Quantum bond vibrations in a C₂₁H₁₅⁺ skeleton with one four-membered ring, one five-membered ring and two six-membered rings

In a Su–Schrieffer–Heeger model without Coulomb terms, 20 π electrons in all, each of spin ½, move on 21 carbon atoms, bonded along 1–2–3–4–5–6–7–8–9–10–11–12–13–14–10, 5–17–18–19–20–21–16–17, 6–9, 7–15–16. The one-electron matrix h has −t on each of the 24 bonds, and each t is the coordinate of its own untruncated oscillator, with the potential (t − 1)²/κ and the quantum ω. In units of an unstrained bond's hopping, κ = 0.4 and ω = 0.2. Enclose the ground energy E, counted from the free oscillators' zero-point energy.

Bounds are rounded outwards (lower ones down, upper ones up), and both terms of a bond's energy are rounded so as to lower it. The tables' gaps come from the printed numbers.

At t = 1, det(x + h) = (x² + x − 1)(x¹⁹ − x¹⁸ − 22x¹⁷ + 21x¹⁶ + 197x¹⁵ − 178x¹⁴ − 935x¹³ + 793x¹² + 2561x¹¹ − 2020x¹⁰ − 4122x⁹ + 2986x⁸ + 3793x⁷ − 2469x⁶ − 1846x⁵ + 1031x⁴ + 408x³ − 175x² − 29x + 8). The occupied Hückel levels are −2.571, −2.191, −1.902, −1.763, −1.368, −1.304, −0.878, −0.848, −0.618, −0.442, which before rounding give −27.769. A Lewis structure that doubles 1–2, 3–4, 5–17, 7–8, 9–10, 11–12, 13–14, 15–16, 18–19, 20–21, at t = 1.4, gives E ≤ −10·2.4 = −24.

At any geometry the electrons' energy is at least −tr|X| − μ, with X = h − μ, and tr|X| ≤ tr(A + XA⁻¹X)/2 for every matrix A > 0. That is quadratic in the t's, so H lies above a set of softened harmonic oscillators. For μ = 0 and a diagonal A, each atom adds −A/2. A bond gains −ct², with c the mean of 1/A on its two atoms, and its ground energy is −c/(1 − κc) + (ω/2)(√(1 − κc) − 1).
A = 1.9, as in McClelland's bound, gives E ≥ −21·0.95 − 24(0.6667 + 0.0112) = −36.2196. Better, take A = 1.4 on the one atom with one bond, 1.8 on the 13 atoms with two bonds and 2.2 on the seven atoms with three bonds:
one bond of type 1–2: c = 40/63, 1 − κc = 47/63, energy −0.8511 − 0.0137
eight bonds of type 2–2: c = 5/9, 1 − κc = 7/9, energy −0.7143 − 0.0119
nine bonds of type 2–3: c = 50/99, 1 − κc = 79/99, energy −0.633 − 0.0107
six bonds of type 3–3: c = 5/11, 1 − κc = 9/11, energy −0.5556 − 0.0096
So E ≥ −(1·1.4 + 13·1.8 + 7·2.2)/2 − 1·0.8648 − 8·0.7262 − 9·0.6437 − 6·0.5652 = −35.9589.

From above, relaxing the bonds to t = 1 + κp, with p the bond order, moves the levels to −3.10, −2.69, −2.34, −2.20, −1.71, −1.61, −1.13, −1.04, −0.85, −0.61, at an elastic cost of 3.414. From the unrounded levels, that determinant gives E ≤ −31.153, and mixing in states with one phonon and one electron–hole pair gives E ≤ −31.259 (50 ms). The unrounded levels' HOMO–LUMO gap goes from 0.258 to 0.432. The tables give upper minus lower bound relative to the upper bound's gain over Hückel, here 3.490. The choice A = |X|, with μ at the Fermi level, makes the inequality exact at one geometry. At the relaxed one its diagonal is 1.23, 1.73, 1.60, 1.60, 1.91, 1.74, 1.89, 1.34, 1.82, 1.87, 1.54, 1.58, 1.58, 1.54, 1.53, 1.97, 1.91, 1.64, 1.66, 1.68, 1.62. The first two rows are worked above, and each later bound is a separate certificate with a full matrix A.
A | E ≥ | gap
a number | −36.2196 | 142%
by number of bonds | −35.9589 | 135%
|X| with every t ≈ 1.23 | no bound: the oscillators are unstable | undefined
|X| at the relaxed geometry | −31.777 | 15%
optimized (30 ms) | −31.708 | 13%

At the relaxed geometry the comparison potential touches the true one and is convex, so for classical nuclei that geometry is the global minimum (to 10⁻⁶ in energy). The optimized A leaves frequencies of 0.58 to 0.91 times ω. Against the determinant it loses 0.555, 8.5% of that in the potential's minimum and 91.5% in zero-point energy, while the phonon admixture gains 0.106. Uncertified:
bonds | Hückel p | relaxed t | mean t in the lower bound
1–2 | 0.86 | 1.36 | 1.34
2–3 | 0.50 | 1.17 | 1.18
3–4 | 0.76 | 1.33 | 1.30
4–5, 10–11, 10–14 | 0.49 | 1.18 | 1.19
5–6 | 0.59 | 1.26 | 1.24
5–17 | 0.48 | 1.19 | 1.18
6–7 | 0.35 | 1.14 | 1.15
6–9 | 0.46 | 1.17 | 1.15
7–8 | 0.56 | 1.23 | 1.20
7–15 | 0.62 | 1.24 | 1.25
8–9 | 0.39 | 1.15 | 1.19
9–10 | 0.60 | 1.26 | 1.23
11–12, 13–14 | 0.75 | 1.32 | 1.30
12–13 | 0.53 | 1.19 | 1.20
15–16 | 0.57 | 1.23 | 1.22
16–17 | 0.50 | 1.20 | 1.20
16–21 | 0.55 | 1.21 | 1.22
17–18 | 0.59 | 1.23 | 1.23
18–19 | 0.70 | 1.28 | 1.28
19–20 | 0.60 | 1.24 | 1.24
20–21 | 0.72 | 1.29 | 1.28

one change | range of relaxed t | E ≥, relaxed A | E ≥, optimized A | E ≤ | gap
ω = 0.03 | as above | −31.247 | −31.245 | −31.171 | 2.2%
ω = 0.3 | as above | −32.089 | −31.953 | −31.303 | 18%
ω = 0.5 | as above | −32.713 | −32.411 | −31.379 | 29%
ω = 1 | as above | −34.271 | −33.438 | −31.525 | 51%
κ = 0.1 | 1.04 to 1.09 | −28.787 | −28.778 | −28.641 | 16%
κ = 0.2 | 1.07 to 1.18 | −29.792 | −29.765 | −29.513 | 14%
κ = 0.3 | 1.10 to 1.27 | −30.788 | −30.740 | −30.386 | 14%
κ = 1.2 | 1.36 to 2.13 | unstable | −39.358 | −38.325 | 9.8%
κ = 1.5 | 1.39 to 2.43 | unstable | −42.237 | −41.020 | 9.2%